Order of two Bloch levels at k = (1/2, 0) in an oblique lattice with plane group p2

A particle in the infinite continuum has H = −∇² + V, with

V = 0.2 C₁ − 0.2 C₂
C₁ = cos x
C₂ = cos(x − y)

The coordinates are the phases bᵢ·r of the cell's reciprocal basis, so ∇² = ∂x² + 0.5∂x∂y + 1.5∂y², with energies in units of ħ²b₁²/2m. Reciprocal vectors G = (h, j) have integer entries, and |G|² = h² + 0.5hj + 1.5j².

At Bloch vector k = (1/2, 0), sector A is odd under (x, y) → (−x, −y). Sector B is even under (−x, −y). Bound their lowest levels, E_A and E_B, and Δ = E_B − E_A.

Bounds are rounded outwards (lower ones down, upper ones up). Percentages, and bounds on Δ for this V, come from the printed numbers.

Term by term, V ≥ v = −(0.2×1 + 0.2×1) = −0.4.

Sector A has symmetrized waves of kinetic energy 0.25, 1.5, 2, …, of which six are needed.

function | kinetic energy t | mean square
f₁ = sin(x/2) | 0.25 | 1/2
f₂ = sin(x/2 − y) | 1.5 | 1/2
f₃ = sin(x/2 + y) | 2 | 1/2
f₄ = sin(3x/2) | 2.25 | 1/2
f₅ = sin(3x/2 − y) | 3 | 1/2
f₆ = sin(3x/2 − 2y) | 6.75 | 1/2

C₁f₁ = −(1/2) f₁ + (1/2) f₄
C₂f₁ = −(1/2) f₂ + (1/2) f₅
Vf₁ = −0.1 f₁ + 0.1 f₂ + 0.1 f₄ − 0.1 f₅
C₁f₂ = −(1/2) f₃ + (1/2) f₅
C₂f₂ = −(1/2) f₁ + (1/2) f₆
Vf₂ = 0.1 f₁ − 0.1 f₃ + 0.1 f₅ − 0.1 f₆

So f₁ has energy θ = 0.25 − 0.1 = 0.15, and squared couplings (after normalization) w₂ = 0.1² = 0.01, w₄ = 0.1² = 0.01 and w₅ = 0.1² = 0.01. Orthogonal to f₁ and f₂, H ≥ t + v ≥ 2 − 0.4 = 1.6. So E = 0.1321 is a lower bound if the Schur complement of H − E on f₁ and f₂ is nonnegative. Each other function lowers that by at most the product of its couplings over t + v − E, which leaves 1/2 × [[a, b], [b, c]], with
a = 0.0179 − 0.01/1.7179 − 0.01/2.4679 ≥ 0.00802
c = 1.3679 − 0.01/1.4679 − 0.01/2.4679 − 0.01/6.2179 ≥ 1.35542
|b| = |0.1 + 0.01/2.4679| ≤ 0.10406
As a > 0 and ac ≥ b², E_A ≥ 0.1321. From above, f₁ + u f₂ has energy (0.15 + 0.2 u + 1.5 u²)/(1 + u²), and u = −0.074 gives E_A ≤ 0.1427.

Sector B starts at t = 0.25, 1.5, 2, …, of which six are needed.

function | t | mean square
g₁ = cos(x/2) | 0.25 | 1/2
g₂ = cos(x/2 − y) | 1.5 | 1/2
g₃ = cos(x/2 + y) | 2 | 1/2
g₄ = cos(3x/2) | 2.25 | 1/2
g₅ = cos(3x/2 − y) | 3 | 1/2
g₆ = cos(3x/2 − 2y) | 6.75 | 1/2

C₁g₁ = (1/2) g₁ + (1/2) g₄
C₂g₁ = (1/2) g₂ + (1/2) g₅
Vg₁ = 0.1 g₁ − 0.1 g₂ + 0.1 g₄ − 0.1 g₅
C₁g₂ = (1/2) g₃ + (1/2) g₅
C₂g₂ = (1/2) g₁ + (1/2) g₆
Vg₂ = −0.1 g₁ + 0.1 g₃ + 0.1 g₅ − 0.1 g₆

Here θ = 0.25 + 0.1 = 0.35, and w₂ = 0.1² = 0.01, w₄ = 0.1² = 0.01 and w₅ = 0.1² = 0.01. Keeping g₁ and g₂, with E = 0.331 below 2 − 0.4:
a = 0.019 − 0.01/1.519 − 0.01/2.269 ≥ 0.008
c = 1.169 − 0.01/1.269 − 0.01/2.269 − 0.01/6.019 ≥ 1.15505
|b| = |−0.1 + 0.01/2.269| ≤ 0.0956
As a > 0 and ac ≥ b², E_B ≥ 0.331. From above, g₁ + u g₂ has energy (0.35 − 0.2 u + 1.5 u²)/(1 + u²), and u = 0.086 gives E_B ≤ 0.3414.

So far 0.1883 ≤ Δ ≤ 0.2093, which already puts A lower. Now let P project on a sector's n functions of least kinetic energy, listed above or not. Ritz's upper bound ignores the rest. Schur's lower bound keeps the couplings to them, but lowers V to −0.4 among them. Aronszajn's lowers W = V + 0.4 ≥ 0 to WP(PWP)⁻¹PW, and also bounds the second level, which Temple's inequality needs.

sector | n | Ritz (upper) | Schur | Aronszajn | Temple | (upper − best lower)/splitting | time
A | 1 | 0.150 | 0.129 | 0.131 | 0.119 | 9.5% | 3 ms
A | 3 | 0.1427 | 0.1320 | 0.1327 | 0.1264 | 5.0% | 2 ms
A | 7 | 0.133844 | 0.133816 | 0.133817 | 0.133720 | 0.014% | 2 ms
A | 16 | 0.13381852 | 0.13381851 | 0.13381851 | 0.13381848 | 5.0×10⁻⁶% | 2 ms
B | 1 | 0.350 | 0.326 | 0.327 | 0.311 | 12% | 2 ms
B | 3 | 0.3414 | 0.3310 | 0.3313 | 0.3251 | 5.1% | 2 ms
B | 7 | 0.332961 | 0.332929 | 0.332929 | 0.332800 | 0.016% | 3 ms
B | 16 | 0.33293126 | 0.33293125 | 0.33293125 | 0.33293121 | 5.0×10⁻⁶% | 3 ms

Hence 0.19911273 ≤ Δ ≤ 0.19911275, and A is lower. Among all the levels at this k (uncertified), E_A is band 1 and E_B is band 2.

First-order perturbation theory gives Δ = 0.2. Second order gives 0.15 − 0.01/1.25 − 0.01/2 − 0.01/2.75 ≈ 0.13336 for A, which is provably too low, by about 0.23% of |Δ|. For B it gives 0.35 − 0.01/1.25 − 0.01/2 − 0.01/2.75 ≈ 0.33336, which is provably too high, by about 0.22% of |Δ|.

By Hellmann–Feynman, ⟨C⟩ is a level's slope in that term's amplitude. The means in the converged states are uncertified, and the last column is proved.

term | mean in f₁ | in state A | in g₁ | in state B | Δ without the term
C₁ | −1/2 | −0.55 | 1/2 | 0.44 | [−0.000001, 0.000001]
C₂ | 0 | 0.11 | 0 | 0.12 | [0.199, 0.200]